An electron in a hard sphere with an electric field and a magnetic field

In atomic units and without spin, H = ½(p + A)² + 6z, with A = 4(−y, x, 0), in the continuum ball r < 1, with ψ = 0 at its wall. Enclose E, the lowest level with L_z = 0. Levels are counted within that sector.

Bounds are rounded outwards (lower ones and floors down, upper ones up). Gaps come from the printed numbers.

Split off U = 6z + 8(x² + y²), which is at least −6 in the ball. The rest, including 4L_z, separates, and local energies bound its first levels:
level | orbital | at least | with U = −6
1 | 1s | 4.93 | −1.07
2 | 2p | 10.09 | 4.09
3 | 3d | 16.60 | 10.60
4 | 2s | 19.73 | 13.73

Try f = (1 − r)Y(0, 0), where Y(ℓ, m) are normalized spherical harmonics with Condon–Shortley signs.
  zY(0, 0) = r[(√3/3)Y(1, 0)], and ⟨r⟩ = 1/2.
  (x² + y²)Y(0, 0) = r²[(2/3)Y(0, 0) − (2√5/15)Y(2, 0)], and ⟨r²⟩ = 2/7.
With ⟨½p²⟩ = 5, E ≤ 5 + 32/21 ≤ 6.53, and the variance is 10.93. Temple's bound E ≥ ⟨H⟩ − variance/(ρ − ⟨H⟩) needs a floor ρ under level 2 but above ⟨H⟩, and 4.09 is too low.

To raise it, replace U by sU − 6(1 − s), so that every level rises with s. A floor ρ for one level then stays valid at larger s. There, each negative root of (H − ρ)v = μ(H − ρ)²v in a basis gives a floor ρ + 1/μ for one of the levels below (Lehmann). With 105 polynomials, and each s chosen beforehand from their Ritz values:
s | floor used | new floors, from level 1 | seconds, given the matrices
0.35 | 13.73 for level 4 | 1.46, 6.60, 13.26 | 0.007
1 | 13.26 for level 3 | 5.64, 11.25 | 0.005
With ρ = 11.25 as the floor for level 2, the single function f gives about 6.524 − 10.93/4.726, so E ≥ 4.2. Four orthogonal functions, each normalized, do better:
function | row of H | row of H² | coefficient
(1 − r)Y(0, 0) | 6.524, 1.852, 0, −0.823 | 53.49, 34.10, 9.82, −19.88 | 15
r(1 − r)Y(1, 0) | 1.852, 11.833, 3.331, 2.000 | 34.10, 184.10, 260.65, 62.33 | −5
r(1 − r)(r − 5/8)Y(1, 0) | 0, 3.331, 33.965, 0.930 | 9.82, 260.65, 1710.52, 66.87 | 1
r²(1 − r)Y(2, 0) | −0.823, 2.000, 0.930, 19.939 | −19.88, 62.33, 66.87, 550.36 | 1
That mixture has ⟨H⟩ ≈ 1463.689/252 ≈ 5.808, ⟨H²⟩ ≈ 10385.77/252 ≈ 41.21 and variance 7.48, so 4.4 ≤ E ≤ 5.9.

Lehmann's lower bound is Temple's for the best mixture. Here it and Ritz's upper bound use polynomials in r, x, y and z that vanish at the wall, and Δ ≈ 5.60 is the distance to level 2.
degree | functions | Lehmann from 11.25 | Ritz | gap/Δ | seconds, given the matrices
1 | 1 | 4.2 | 6.6 | 0.43 | 0.004
2 | 3 | 4.4 | 6.0 | 0.29 | 0.004
3 | 6 | 5.53 | 5.69 | 0.029 | 0.004
4 | 10 | 5.638 | 5.652 | 0.0025 | 0.004
5 | 15 | 5.6460 | 5.6480 | 3.6e-4 | 0.005
7 | 28 | 5.647559 | 5.647588 | 5.2e-6 | 0.005
9 | 45 | 5.647586722 | 5.647586799 | 1.4e-8 | 0.005
The first floor, 4.09, is below E itself.

The best function has ⟨z⟩ ≈ −0.217 (f has 0) and ⟨x² + y²⟩ ≈ 0.155 (f has 0.190), and its largest weights are 0.8712 on Y(0, 0), 0.1154 on Y(1, 0), 0.0126 on Y(2, 0), 6.7e-4 on Y(3, 0) and 3.1e-5 on Y(4, 0) (uncertified).

Scaling the applied fields:
factor | steps in s | level 2's floor before | after | lower | upper
0.1 | 1 | 9.49 | 10.10 | 4.9433 | 4.9434
0.3 | 1 | 8.29 | 10.20 | 5.0103 | 5.0104
0.7 | 1 | 5.89 | 10.67 | 5.3164 | 5.3165
1 | 2 | 4.09 | 11.25 | 5.6475 | 5.6476
1.3 | 3 | 2.29 | 11.99 | 6.0143 | 6.0144